Temple and Lehmann bounds for a power plus a logarithm in the s wave

In the continuum in three dimensions, H = −∇² + V(r) (ħ = 1, mass ½), with V(r) = r + 15 ln r. Bound the lowest level E with ℓ = 0, using N-term polynomials in r times r e^(−3r) or in r² times r e^(−2.5r²) as reduced radial functions. Errors are relative to the kinetic energy.

Bounds are rounded outwards (lower ones down, upper ones up), and Temple's parameter ρ is rounded down. Errors and the gap come from the printed numbers.

Temple's bound, E ≥ ⟨H⟩ − σ²/(ρ − ⟨H⟩) with σ² = ⟨H²⟩ − ⟨H⟩², follows from (H − E)(H − ρ) ≥ 0. It needs a ρ above ⟨H⟩ and no higher than the rest of this sector's spectrum. Interval arithmetic shows V ≥ 10.6 − 0.2304/sinh²(1.2r) − 32.955984 sech²(1.2r). That Pöschl–Teller potential, a constant plus α²s(s − 1)/sinh²(αr) − α²b(b + 1) sech²(αr) with α = 1.2, s = 0.8 and b = 4.31, adds −α²(b − s − 2n)² to that constant for n nodes. It therefore has its second level at 10.6 − (1.2·1.51)² ≈ 7.32, so take ρ = 7.3. For reference, node counting gives −4.1420314 < E < −4.1420313, with a kinetic energy near 7.75. The tables give the N-term Ritz upper bound, that state's variance and Temple bound, and Lehmann's lower bound. Brackets give errors from the middle of the node count's interval.

For u = r e^(−3r), Hu/u = 6/r − 9 + r + 15 ln r. ⟨1/r⟩ = 3, ⟨r⟩ = 1/2 = 0.5 and ⟨ln r⟩ ≈ −0.868975, so ⟨H⟩ ≈ −3.53463. The square is 36/r² − 108/r + 93 − 18r + r² + 225 ln²(r) + 180 ln(r)/r − 270 ln r + 30r ln r, so ⟨H²⟩ ≈ 648.00 − 324.00 + 93.00 − 9.00 + 0.33 + 258.76 − 739.25 + 234.62 − 8.03 ≈ 154.4 and σ² ≈ 141.9. Temple subtracts 141.9/10.83 ≈ 13.10.
With u normalized and ru added, the matrices of 1, H and H² are S ≈ [[1, 0.5], [0.5, 0.333333]], H ≈ [[−3.53463, −2.18398], [−2.18398, −0.150431]] and G ≈ [[154.437, −43.9748], [−43.9748, 31.7134]]. From the unrounded entries, Ritz's equation is λ² − 10.2641λ − 50.8566 ≈ 0. Lehmann's bound, the best Temple bound in the span, is the root below ρ of det(G − ρH − λ(H − ρS)), here λ² − 190.073λ − 848.866 ≈ 0.
N | Ritz | its σ² | its Temple bound | Lehmann
1 | −3.53 (7.9%) | 142 | −16.7 (162%) | −16.7 (162%)
2 | −3.65 (6.3%) | 80.4 | −11.00 (88%) | −4.37 (2.9%)
3 | −4.077 (0.84%) | 8.114 | −4.80 (8.5%) | −4.216 (0.95%)
4 | −4.1404 (0.021%) | 0.0660 | −4.1462 (0.054%) | −4.1460 (0.051%)
6 | −4.14176 (0.0035%) | 0.0358 | −4.1449 (0.037%) | −4.1444 (0.031%)
8 | −4.142016 (0.00020%) | 0.0752 | −4.1486 (0.085%) | −4.1441 (0.027%)
At N = 8 (0.1 s), the Ritz state's innermost 1% of probability carries 98% of σ², and its outermost 1% carries under 1%. The node count's ρ = 8.5 would take Lehmann's bound to −4.1438 (0.023%).

For u = r e^(−2.5r²), Hu/u = 15 + r − 25r² + 15 ln r. ⟨r⟩ = 0.4√5/√π ≈ 0.504627, ⟨r²⟩ = 0.3 and ⟨ln r⟩ ≈ −0.786474, so ⟨H⟩ ≈ −3.79248. The square is 225 + 30r − 749r² − 50r³ + 625r⁴ + 225 ln²(r) + 450 ln r + 30r ln r − 750r² ln r, so ⟨H²⟩ ≈ 225.000 + 15.139 − 224.700 − 10.093 + 93.750 + 191.754 − 353.913 − 8.982 + 101.957 ≈ 29.91 and σ² ≈ 15.53. Temple subtracts 15.53/11.09 ≈ 1.400.
Adding r²u gives S ≈ [[1, 0.3], [0.3, 0.15]], H ≈ [[−3.79248, −1.08728], [−1.08728, 0.376544]] and G ≈ [[29.9118, 9.14456], [9.14456, 12.9716]]. From the unrounded entries, Ritz's equation is λ² − 7.66735λ − 43.5037 ≈ 0. Lehmann's is λ² − 15.4502λ − 107.184 ≈ 0.
N | Ritz | its σ² | its Temple bound | Lehmann
1 | −3.79 (4.5%) | 15.53 | −5.20 (14%) | −5.20 (14%)
2 | −3.795 (4.5%) | 15.5 | −5.20 (14%) | −5.20 (14%)
3 | −4.065 (0.99%) | 7.41 | −4.72 (7.5%) | −4.61 (6.0%)
4 | −4.081 (0.79%) | 6.39 | −4.65 (6.6%) | −4.59 (5.8%)
6 | −4.120 (0.28%) | 3.67 | −4.45 (4.0%) | −4.41 (3.5%)
8 | −4.131 (0.14%) | 2.45 | −4.35 (2.7%) | −4.33 (2.4%)
At N = 8 (0.8 s), the Ritz state's innermost 1% of probability carries 55% of σ², and its outermost 1% carries 4%.

With ρ = 7.3, the tables give at best −4.1441 ≤ E ≤ −4.142016, a gap of 0.027%.